Moment hierarchy for the spin-1/2 XXZ model in a field on the bilayer prismatic pentagonal lattice, J = (1, 1, 1, 1, 1), Δ = 0.5, h = 2.5

Spins 1/2 with Pauli matrices X, Y, Z sit on the infinite bilayer prismatic pentagonal lattice. Its 2D cell has six sites (A1, A2, B1 to B4), and B3(−1,0) is B3 shifted by (−1,0) cells. Each cell's 13 bonds form five symmetry classes:
class 1, J₁ = 1: B1–B3, B1–B3(−1,0), B2–B4, B2–B4(−1,0) (in a layer, making chains)
class 2, J₂ = 1: A1–B2, A1–B4(0,−1), A2–B1, A2–B3(0,−1) (in a layer, making three-site paths)
class 3, J₃ = 1: A1–A1(1,0), A2–A2(1,0) (in a layer, making chains)
class 4, J₄ = 1: B1–B2, B3–B4 (rungs, making dimers)
class 5, J₅ = 1: A1–A2 (rungs, making dimers)
H = Σ J (XᵢXⱼ + YᵢYⱼ + Δ ZᵢZⱼ) − h Σ Zᵢ counts each bond once, with Δ = 0.5 and h = 2.5. Bound the ground-state energy per site, e.

Bounds and proved ranges are rounded outwards (lower ends down, upper ends up), and the levels in the term-by-term sum down. Gaps and percentages come from the printed numbers.

Let t₁, t₂, t₃, t₄, t₅ be the means of ⟨XX + YY⟩ over each class, z₁, z₂, z₃, z₄, z₅ those of ⟨ZZ⟩ over each class and m(A), m(B) those of ⟨Z⟩ over each letter's sites. Then e = (2/3)t₁ + (2/3)t₂ + (1/3)t₃ + (1/3)t₄ + (1/6)t₅ + (1/3)z₁ + (1/3)z₂ + (1/6)z₃ + (1/6)z₄ + (1/12)z₅ − (5/6)m(A) − (5/3)m(B). Averaged over spin rotations about z, a bond has ⟨XX⟩ = ⟨YY⟩ = t/2. Let each bond take the field 0.5 |J| from an A site and 0.625 |J| from a B site. One bond splits into blocks with ZZ = −1 and 1, with levels −2.5, 1.5, −0.75, 1.75 in classes 1 and 4; −0.5 ± √4.015625, −0.625, 1.625 in class 2; −2.5, 1.5, −0.5, 1.5 in classes 3 and 5. Term by term, e ≥ −(3/2) × 2.5 − (2/3) × 2.504 > −5.4194.

Any state bounds e from above. These repeat a unit along the given cell vectors, perhaps with commuting or disjoint gates on top, so that interval arithmetic can evaluate them on the infinite lattice.
optimized unit | repeated by | e ≤
24 unentangled spins | (2,0) (1,−2) | −2.3265
24 spins with 52 commuting gates exp(−iθSᶻSᶻ), one a bond, in local axes | (2,0) (1,−2) | −2.5307
one 16-site and one 8-site cluster | (2,0) (0,2) | −2.5019
one 16-site and one 8-site cluster joined by three 4-site and four 3-site gates | (2,0) (1,−2) | −2.5667

The matrix ⟨P†Q⟩ over any list of operators is positive semidefinite in every state. A ground state averaged over symmetries keeps its energy, so entries can be equated under translations and 8 point operations, and many vanish or coincide by spin symmetries and time reversal. Optimizing over the remaining entries, or moments, is a semidefinite program, whose dual certificate is verified in interval arithmetic. Lists are centred on A1 and B1, with 1 included, and reach is the sum of an operator's sites' distances from the centre, in bonds. For example, with A1, B2, A1(1,0), A2 as sites 0 to 3, the matrix's real part includes
P \ Q | X₀ | X₁ | X₂ | iZ₀Y₂ | iZ₀Y₃
X₀ | 1 | (1/2)t₂ | (1/2)t₃ | (1/2)t₃ | (1/2)t₅
X₁ | (1/2)t₂ | 1 | ⟨X₁X₂⟩ | 0 | 0
X₂ | (1/2)t₃ | ⟨X₁X₂⟩ | 1 | −z₃ | 0
iZ₀Y₂ | (1/2)t₃ | 0 | −z₃ | 1 | ⟨Y₂Y₃⟩
iZ₀Y₃ | (1/2)t₅ | 0 | 0 | ⟨Y₂Y₃⟩ | 1

rung | operators added (how many at each centre) | moments | e ≥ | relative gap to −2.5667 | seconds
1 | X, Y, Z to reach 1 (18+15); H's own bond strings to reach 1 (15+12) | 52 | −3.3560 | 31% | <0.1
2 | X, Y, Z to reach 2 (60+45) | 164 | −3.2060 | 25% | <0.1
3 | other Pauli strings on bonds to reach 1 (30+24) | 226 | −2.9148 | 14% | 0.1
4 | products of spins two steps apart to reach 2 (216+144) | 1157 | −2.8372 | 11% | 1
5 | other Pauli strings on bonds to reach 3 (138+102); products of spins two steps apart to reach 3 (288+198); three-spin products to reach 2 (270+162) | 4241 | −2.7665 | 7.8% | 32
Three-spin products live on connected triples.

Starting from rung 4's −2.8372, each group of operators is either dropped or extended by one shell, and the extensions' gains were used to choose rung 5:
operators | e ≥ if dropped | next reach (how many) | moments | e ≥ if extended
X, Y, Z | −2.8744 | 3 (132+102) | 1931 | −2.8157
H's own bond strings | −2.8460 | 3 (69+51) | 2010 | −2.8227
other Pauli strings on bonds | −2.8550 | 3 (138+102) | 2123 | −2.8055
products of spins two steps apart | −2.9148 | 3 (288+198) | 1743 | −2.8268
three-spin products | absent | 2 (270+162) | 1235 | −2.8079
Dropping products of spins two steps apart costs most, 0.0776 or 29% of that rung's gap. Of the extensions that were run, that of other Pauli strings on bonds gains most, 0.0317 or 12% of that rung's gap. Adding other Pauli strings on bonds gained 0.2912 at first, but only 0.0178 of that is lost by dropping them now.

Rung 5 raises the −5.4194 found by hand to −2.7665, with a separate certificate that isn't printed. So −2.7665 ≤ e ≤ −2.5667, which is 0.2402 to 0.4400 below the unentangled state's −2.3265. Minimizing and maximizing a mean under rung 4 and e ≤ −2.5667 bounds it too.
symmetry-averaged mean | rung 5, uncertified | best trial state | proved range
t₁ | −0.827 | −0.767 | −1.289 to −0.132
t₂ | −0.774 | −0.644 | −1.327 to −0.070
t₃ | −0.745 | −0.659 | not run
t₄ | −1.027 | −0.964 | not run
t₅ | −1.036 | −0.968 | not run
z₁ | −0.104 | −0.023 | not run
z₂ | −0.121 | −0.022 | not run
z₃ | −0.139 | −0.036 | not run
z₄ | −0.142 | −0.054 | not run
z₅ | −0.192 | −0.053 | not run
m(A) | 0.275 | 0.321 | not run
m(B) | 0.342 | 0.373 | −0.029 to 0.713
XX on A1–B1 (2 steps) | 0.314 | not run | −0.109 to 0.566
XX on A1–A2(1,0) (2 steps) | 0.299 | not run | −0.452 to 0.619
XX on A1–B3 (3 steps) | −0.164 | not run | −0.479 to 0.299
XX on A1–B1(1,0) (3 steps) | −0.071 | not run | not run
XX on A1–B3(1,0) (4 steps) | 0.029 | not run | not run

At other values of h, rung 4 and a state with commuting gates, its repeating unit and angles chosen afresh for each row, give these bounds, beside some of the rung's uncertified means:
h | e ≥ | e ≤ | relative gap | m(A) | m(B) | XX on A1–B1
1 | −2.5277 | −2.1611 | 17% | 0.11 | 0.12 | 0.34
1.5 | −2.6015 | −2.2473 | 16% | 0.16 | 0.18 | 0.33
2 | −2.7042 | −2.3698 | 14% | 0.21 | 0.25 | 0.32
3 | −3.0044 | −2.7320 | 10% | 0.32 | 0.40 | 0.31
3.5 | −3.2105 | −2.9766 | 7.9% | 0.39 | 0.49 | 0.29
4.5 | −3.7530 | −3.5943 | 4.4% | 0.53 | 0.69 | 0.25